A particle in a polyomino of 13 squares with two partitions

A B C ·
D E F ·
G H I J
K L M ·

A to M are unit squares. Walls of zero thickness stand between A and D and between G and H. Bound the lowest eigenvalue λ of the continuum −∇² in the lettered region, with ψ = 0 on its walls. Which shared edges matter most to the lower bound?

Bounds are rounded outwards (lower ones down, upper ones up). Gaps and losses come from the printed bounds.

Enlarging the region lowers λ, so the enclosing 4×4 box gives λ ≥ π²(1/16 + 1/16) ≥ 1.233. Rounding it into a disc of the same area 13 also lowers it (Faber–Krahn), so λ ≥ 2.4048²π/13 ≥ 1.397. Along a wall-to-wall chord of length ℓ, the kinetic energy is at least π²/ℓ² per unit probability. Summed over the axis-parallel chords through a point, 1/ℓ² is 1/16 + 1/9 = 25/144 in B, C, E, F, H, I, L and M; 1/9 + 1/9 = 2/9 in D and K; 1/9 + 1 = 10/9 in A, G and J. So λ ≥ 25π²/144 ≥ 1.713.

The inscribed 2×4 rectangle BCEFHILM gives λ ≤ 5π²/16 ≤ 3.085. A better trial state mixes the normalized ground states of four rectangles, each extended by zero: u₁ on BCEFHILM (2×4, level 3.085), u₂ on ABC (3×1, level 10.97), u₃ on DEF (3×1, level 10.97) and u₄ on HIJ (3×1, level 10.97). Where they overlap, (∫uᵢuⱼ, ∫∇uᵢ·∇uⱼ) is (0.194, 0.334) for u₁u₂; (0.469, 0.805) for u₁u₃ and u₁u₄. These are rounded to the safe side, and ψ = 25u₁ + u₂ + 2u₃ + 2u₄ has ∫ψ² ≥ 737.5 and ∫|∇ψ|² ≤ 2204.555, so λ ≤ 2.990.

Hersch's method gives each shared edge its own number p, and adds p∫ψ² over that edge to the energy on one side and −p∫ψ² on the other, which changes nothing in total. Each square then separates into intervals with these Robin coefficients at their ends (∞ at walls), and λ is at least the lowest square's level. The table gives each interval's two coefficients and its ground state, with rounded constants and coordinates measured within the square, and adds up the exact levels, each rounded down.

square | x ends: ground state | y ends: ground state | level ≥
A | (∞, −2.7): sinh(2.67x) | (∞, ∞): sin(πy) | −7.153 + 9.869 = 2.716
B | (2.7, 0.4): sin(1.38x + 0.47) | (−0.8, ∞): sin(0.759(1−y)) | 1.905 + 0.576 = 2.481
C | (−0.4, ∞): sin(1.26(1−x)) | (−0.7, ∞): sin(0.921(1−y)) | 1.598 + 0.847 = 2.445
D | (∞, −1.9): sinh(1.80x) | (2.6, ∞): sin(2.40(1−y)) | −3.236 + 5.744 = 2.508
E | (1.9, 0.1): sin(1.12x + 0.53) | (0.5, 0.8): cos(1.08y − 0.44) | 1.265 + 1.155 = 2.420
F | (−0.1, ∞): sin(1.50(1−x)) | (−0.3, 0.7): sin(0.409(1−y) + 0.53) | 2.263 + 0.167 = 2.430
G | (∞, ∞): sin(πx) | (−2, −2.6): cosh(2.74y − 0.93) | 9.869 − 7.518 = 2.351
H | (∞, 0.1): sin(1.63x) | (0.4, −0.5): cosh(0.557y + 0.90) | 2.663 − 0.311 = 2.352
I | (−0.1, 2.7): sin(1.09(1−x) + 0.39) | (1.1, 0.3): cos(1.07y − 0.80) | 1.198 + 1.148 = 2.346
J | (−2.7, ∞): sinh(2.67(1−x)) | (∞, ∞): sin(πy) | −7.153 + 9.869 = 2.716
K | (∞, −1.8): sinh(1.68x) | (∞, 2): sin(2.29y) | −2.819 + 5.239 = 2.420
L | (1.8, −0.2): sin(0.890x + 0.46) | (∞, −0.4): sin(1.26y) | 0.792 + 1.598 = 2.390
M | (0.2, ∞): sin(1.69(1−x)) | (∞, −1.1): sinh(0.553y) | 2.851 − 0.307 = 2.544

Hence λ ≥ 2.346, set by I. Subdividing tightens this. Each row below uses the optimal p on its grid for the lower bound, and Rayleigh–Ritz with piecewise biquadratic functions for the upper one. Graded parts grow as 1:3:5:… from both ends.

parts per side | numbers p | functions | lower | upper | gap/upper | time
1 | 16 | 32 | 2.410 | 2.721 | 11% | 8 ms
2 equal | 84 | 168 | 2.475 | 2.676 | 7.5% | 20 ms
4 equal | 376 | 752 | 2.546 | 2.654 | 4.1% | 40 ms
8 equal | 1584 | 3168 | 2.588 | 2.643 | 2.1% | 0.1 s
8 graded | 1584 | 3168 | 2.612 | 2.636 | 0.91% | 0.2 s
16 graded | 6496 | 12992 | 2.6264 | 2.6336 | 0.27% | 0.8 s

The certificate's 2.346 closes 69% of the gap between the chords' 1.713 and the upper bound 2.6336.

The undivided squares give 2.410 with optimal p. Here one edge at a time is held at p = 0, a plain Neumann cut, and the others are re-optimized.

edge | size of its best p | λ ≥ | loss
D–E | 1.92 | 2.013 | 0.397
I–J | 2.75 | 2.026 | 0.384
I–M | 1.12 | 2.228 | 0.182
B–E | 0.82 | 2.234 | 0.176
A–B | 2.75 | 2.271 | 0.139
D–G | 2.59 | 2.304 | 0.106
E–H | 0.41 | 2.334 | 0.076
K–L | 1.80 | 2.351 | 0.059
C–F | 0.73 | 2.355 | 0.055
F–I | 0.27 | 2.379 | 0.031
H–L | 0.42 | 2.383 | 0.027
B–C | 0.38 | 2.396 | 0.014
G–K | 1.98 | 2.397 | 0.013
E–F | 0.13 | 2.400 | 0.010

No other edge costs more than the last row. The largest p, 2.75 at A–B (tied with one other), isn't the most needed: its two squares hold 5.7% of the best trial state, and those of D–E hold 25%.